Rydberg blockade on a 30-site patch of the kagome lattice, at detuning Δ = 0

30 atoms sit on a triangular grid of spacing 1 (dots are empty):
   .   .   1   .   .   .
 .   2   3   4   5   6   7
   .   8   .   9   .  10
11  12  13  14  15  16  17
  18   .  19   .  20   .
21  22  23  24  25  26   .
   .  27   .  28   .   .
 .   .   .  29  30   .   .
A radius of 1.3 blockades 49 pairs. No such pair may be doubly excited. In units of half the Rabi frequency, H = −Σ σˣᵢ − Δk on the allowed configurations, where k counts excited atoms and Δ = 0. Bound the lowest energy E₀.

Bounds, including those on Hψ/ψ, ⟨k⟩ and the cliques' levels, are rounded outwards (lower ones down, upper ones up). Widths come from the printed bounds.

Keeping the blockade only inside the cliques {1}, {2,3,8}, {4,5,9}, {6,7}, {10,16,17}, {11,12,18}, {13,14,19}, {15}, {20,25,26}, {21}, {22,23,27}, {24}, {28,29,30} enlarges the space, which can only lower the energy. Each clique is then a superatom whose drive grows as √size, with lowest level −√3 > −1.733, −√2 > −1.415 and −√1 = −1, so E₀ ≥ −8×1.733 − 1.415 − 4×1 = −19.279.

Off-diagonal elements are ≤ 0, so E₀ ≥ min Hψ/ψ for any ψ > 0 (Barta). The N(k) configurations with k excitations leave at most F(k) atoms free to be excited. Take ψ = 0.66ᵏ. Then Hψ/ψ (last column) is lowest for an excited set that leaves the most free:
k | N | F | −k/0.66 − 0.66F ≥
0 | 1 | 30 | −19.8
1 | 30 | 27 | −19.34
2 | 386 | 25 | −19.54
3 | 2796 | 23 | −19.73
4 | 12,589 | 20 | −19.27
5 | 36,744 | 18 | −19.46
6 | 70,464 | 15 | −19
7 | 88,304 | 13 | −19.19
8 | 70,785 | 11 | −19.39
9 | 34,934 | 8 | −18.92
10 | 9993 | 6 | −19.12
11 | 1504 | 4 | −19.31
12 | 100 | 2 | −19.51
13 | 2 | 0 | −19.7
So this ψ gives E₀ ≥ −19.80. From above, ψ = 0.55ᵏ weights the rows by N×0.3025ᵏ, mostly k = 1 (2.3%), k = 2 (8.8%), k = 3 (19.3%), k = 4 (26.3%), k = 5 (23.2%), k = 6 (13.4%), k = 7 (5.1%) and k = 8 (1.2%). The unrounded weights give ⟨k⟩ ≥ 4.266, so E₀ ≤ −(2/0.55)⟨k⟩ ≤ −15.51.

Now let ψ be any function of k. Barta gives E₀ ≥ −19.24 if every ratio r(k) = ψ(k+1)/ψ(k) has F(k)r(k) ≤ 19.24 − k/r(k−1). Rounding each down:
  r(0) = 19.24/30 → 0.6413
  r(1) = (19.24 − 1/0.6413)/27 → 0.6548
  r(2) = (19.24 − 2/0.6548)/25 → 0.6474
  r(3) = (19.24 − 3/0.6474)/23 → 0.635
  r(4) = (19.24 − 4/0.635)/20 → 0.647
  r(5) = (19.24 − 5/0.647)/18 → 0.6395
  r(6) = (19.24 − 6/0.6395)/15 → 0.6571
  r(7) = (19.24 − 7/0.6571)/13 → 0.6605
  r(8) = (19.24 − 8/0.6605)/11 → 0.6479
  r(9) = (19.24 − 9/0.6479)/8 → 0.6686
  r(10) = (19.24 − 10/0.6686)/6 → 0.7138
  r(11) = (19.24 − 11/0.7138)/4 → 0.9573
  r(12) = (19.24 − 12/0.9573)/2 → 3.3523
and finally 19.24 − 13/3.3523 ≈ 15 ≥ 0. This is a tridiagonal eigenproblem with squared off-diagonals (k+1)F(k) = 30, 54, 75, 92, 100, 108, 105, 104, 99, 80, 66, 48, 26. Rayleigh's upper bound replaces F(k) by its mean (k+1)N(k+1)/N(k), giving 30, 2²×386/30 ≈ 51.5, 3²×2796/386 ≈ 65.2, 4²×12589/2796 ≈ 72.0, 5²×36744/12589 ≈ 73.0, 6²×70464/36744 ≈ 69.0, 7²×88304/70464 ≈ 61.4, 8²×70785/88304 ≈ 51.3, 9²×34934/70785 ≈ 40.0, 10²×9993/34934 ≈ 28.6, 11²×1504/9993 ≈ 18.2, 12²×100/1504 ≈ 9.57, 13²×2/100 ≈ 3.38.

Barta's and Rayleigh's bounds, each optimized separately, with parameters counted after symmetry and widths relative to the 15.9754 that driving provably gains:
  ψ(k), from the two tridiagonal eigenvalues (13 parameters): [−19.2317, −15.5390], 23%
  a factor per excited atom (29 parameters, 2 s): [−17.8535, −15.9375], 12%
  × a function of k (41 parameters, 16 s): [−17.2293, −15.9422], 8.1%
  × a factor per free atom (61 parameters, 32 s): [−16.1797, −15.9739], 1.3%
  eigenvector (all 328,632 configurations, 3 s): [−15.9755, −15.9754]

Elsewhere ψ(k) gives [−6.57, −6.18] at Δ = −4, [−35.71, −28.96] at Δ = 2 and [−261.30, −260.16] at Δ = 20. For large Δ the ends approach −13Δ − 26/Δ and −13Δ − 3.38/Δ.